Band minimum with Rashba spin–orbit coupling, in a hexagonal lattice with plane group p6mm

A spin-½ particle in the infinite plane has H = p² + 0.8 p₁σy − 0.8 p₂σx + V, where p₁ and p₂ are the components of −i∇ along ∇x and across it (on the side of ∇y), and

V = 0.5 C₁ + 0.8 C₂ + 0.4 C₃
C₁ = cos(2x − y) + cos(x − 2y) + cos(x + y)
C₂ = cos 2x + cos 2y + cos(2x − 2y)
C₃ = cos(3x − 2y) + cos(3x − y) + cos(2x − 3y) + cos(2x + y) + cos(x − 3y) + cos(x + 2y)

The coordinates are the phases bᵢ·r of the cell's reciprocal basis, so ∇² = ∂x² + ∂x∂y + ∂y², with energies in units of ħ²b₁²/2m. Reciprocal vectors G = (h, j) have integer entries, and |G|² = h² + hj + j². Bound its least energy E₁ over all Bloch vectors.

Bounds are rounded outwards (lower ones down, upper ones up), and squared distances are rounded up. Percentages come from the printed numbers.

Term by term V ≥ −(0.5×3 + 0.8×3 + 0.4×6) = −6.3, and subdividing the cell proves V ≥ v = −2.12. First bound E₀, the least energy of p² + V, whose eigenfunction is positive and so fully symmetric.

function | t = p² | mean square
f₁ = 1 | 0 | 1
f₂ = cos x + cos y + cos(x − y) | 1 | 3/2
f₃ = cos(2x − y) + cos(x − 2y) + cos(x + y) | 3 | 3/2
f₄ = cos 2x + cos 2y + cos(2x − 2y) | 4 | 3/2
f₅ = cos(3x − 2y) + cos(3x − y) + cos(2x − 3y) + cos(2x + y) + cos(x − 3y) + cos(x + 2y) | 7 | 3
f₆ = cos 3x + cos 3y + cos(3x − 3y) | 9 | 3/2
f₇ = cos(4x − 2y) + cos(2x − 4y) + cos(2x + 2y) | 12 | 3/2
f₈ = cos(4x − 3y) + cos(4x − y) + cos(3x − 4y) + cos(3x + y) + cos(x − 4y) + cos(x + 3y) | 13 | 3
f₉ = cos 4x + cos 4y + cos(4x − 4y) | 16 | 3/2
f₁₀ = cos(5x − 3y) + cos(5x − 2y) + cos(3x − 5y) + cos(3x + 2y) + cos(2x − 5y) + cos(2x + 3y) | 19 | 3
f₁₁ = cos(5x − 4y) + cos(5x − y) + cos(4x − 5y) + cos(4x + y) + cos(x − 5y) + cos(x + 4y) | 21 | 3

C₁f₁ = f₃
C₂f₁ = f₄
C₃f₁ = f₅
Vf₁ = 0.5 f₃ + 0.8 f₄ + 0.4 f₅
C₁f₄ = f₂ + (1/2) f₅ + (1/2) f₈
C₂f₄ = (3/2) f₁ + f₄ + f₇ + (1/2) f₉
C₃f₄ = f₂ + f₃ + f₆ + (1/2) f₈ + (1/2) f₁₀ + (1/2) f₁₁
Vf₄ = 1.2 f₁ + 0.9 f₂ + 0.4 f₃ + 0.8 f₄ + 0.25 f₅ + 0.4 f₆ + 0.8 f₇ + 0.45 f₈ + 0.4 f₉ + 0.2 f₁₀ + 0.2 f₁₁

Orthogonal to f₁ and f₄, p² + V ≥ t + v ≥ 1 − 2.12 = −1.12. So E = −1.277 is a lower bound if the Schur complement of p² + V − E on f₁ and f₄ is nonnegative. Each other function lowers that by at most the product of its couplings over t + v − E, which leaves [[a, b], [b, c]], with
a = 1.277 − 0.375/2.157 − 0.48/6.157 ≥ 1.0251
c = 9.1155 − 1.215/0.157 − 0.24/2.157 − 0.1875/6.157 − 0.24/8.157 − 0.96/11.157 − 0.6075/12.157 − 0.24/15.157 − 0.12/18.157 − 0.12/20.157 ≥ 1.041
|b| = |1.2 − 0.3/2.157 − 0.3/6.157| ≤ 1.0122
As a > 0 and ac ≥ b², E₀ ≥ −1.277. From above, f₁ + u f₄ has energy (2.4 u + 7.2 u²)/(1 + 1.5 u²), and u = −0.16 gives E₀ ≤ −0.192. More functions give −0.3928 ≤ E₀ ≤ −0.3927.

Without V the least energy is min [p² − 0.8 |p|] = −0.16, so E₁ ≥ −2.280. Multiplying the minimizing spinor plane wave by that eigenfunction gives E₁ ≤ E₀ − 0.16 ≤ −0.552. Completing squares, H = (p₁ + 0.4σy)² + (p₂ − 0.4σx)² − 0.32 + V. A gauge field, even a matrix one, can't bring the kinetic energy below that of the spinor's modulus, so this diamagnetic inequality gives E₁ ≥ E₀ − 0.32 ≥ −0.713. Or give a share s of p² to the spin terms and the rest to V, and add the two parts' least energies. These rows include the best of s = 0.1, 0.2, …, 0.9:

s | spin part ≥ | lattice part ≥ | E₁ ≥
0.2 | −0.800 | −0.482 | −1.282
0.4 | −0.400 | −0.611 | −1.011
0.6 | −0.267 | −0.806 | −1.073

V's symmetries, with the spin turned to match, and time reversal leave 1/12 of the zone, a triangle with corners Γ = (0, 0), M = (1/2, 0) and K = (1/3, 1/3). Keep 374 spinor waves, and use H ≥ p² − 0.8 |p| − 2.12 on the rest, with |p| ≥ |G| − max |k|, in a Schur complement at energy 0.4, to get a lower matrix. Cut the domain into cells, and let μ be the lower matrix's least eigenvalue at k, which is at most the lowest band there. For any point c, μ − |k − c|² is concave in k, so its least value at the corners bounds the whole cell. With rounded entries, eight triangles give E₁ ≥ −0.613:

corners | μ there | c | squared distance to c | least difference
Γ, (1/4, 0), (1/6, 1/6) | −0.520, −0.584, −0.590 | (0.2, 0.11) | 0.075, 0.010, 0.003 | −0.595
(1/6, 1/6), (1/3, 1/12), (1/4, 1/4) | −0.590, −0.598, −0.601 | (0.28, 0.18) | 0.015, 0.008, 0.004 | −0.606
(1/4, 0), (1/3, 1/12), (1/6, 1/6) | −0.584, −0.598, −0.590 | (0.28, 0.11) | 0.017, 0.003, 0.010 | −0.601
(1/4, 0), M, (1/3, 1/12) | −0.584, −0.592, −0.598 | (0.39, 0) | 0.020, 0.013, 0.006 | −0.605
(1/4, 1/4), (1/3, 1/12), K | −0.601, −0.598, −0.594 | (0.33, 0.2) | 0.005, 0.014, 0.019 | −0.613
(1/3, 1/12), (5/12, 1/6), (1/3, 5/24) | −0.598, −0.597, −0.599 | (0.36, 0.14) | 0.006, 0.006, 0.004 | −0.604
(1/3, 1/12), M, (5/12, 1/6) | −0.598, −0.592, −0.597 | (0.39, 0.1) | 0.005, 0.012, 0.007 | −0.604
(1/3, 5/24), (5/12, 1/6), K | −0.599, −0.597, −0.594 | (0.36, 0.24) | 0.003, 0.005, 0.007 | −0.602

Ritz's value at about (0.249, 0.249), found by the bisection below, gives E₁ ≤ −0.600198. The slack is the distance to the best upper bound, as a share of E₀ − E₁ ≈ 0.207. Now bisect the worst cell repeatedly, each half keeping its parent's bound if that is better. Here the corner values and distances aren't rounded.

method | E₁ ≥ | slack | time
diamagnetic | −0.713 | 54% | –
sharing, s = 0.4 | −1.011 | 198% | –
one triangle | −0.645 | 22% | 0.2 s
eight triangles | −0.612 | 5.7% | 2.6 s
30 triangles | −0.60064 | 0.21% | 9.8 s
120 triangles | −0.600199 | 0.00048% | 37 s

So −0.600199 ≤ E₁ ≤ −0.600198. At Γ the band is at least −0.520, so the minimum isn't there. The spin terms gain between 1.29 and 1.30 times what they do without V. At other couplings:

spin–orbit terms times | E₀ − E₁ | without V | a near-best k
0.5 | [0.051, 0.052] | 0.040 | (0.12, 0.12)
1 | [0.207, 0.208] | 0.160 | (0.25, 0.25)
1.5 | [0.456, 0.458] | 0.360 | (0.28, 0.28)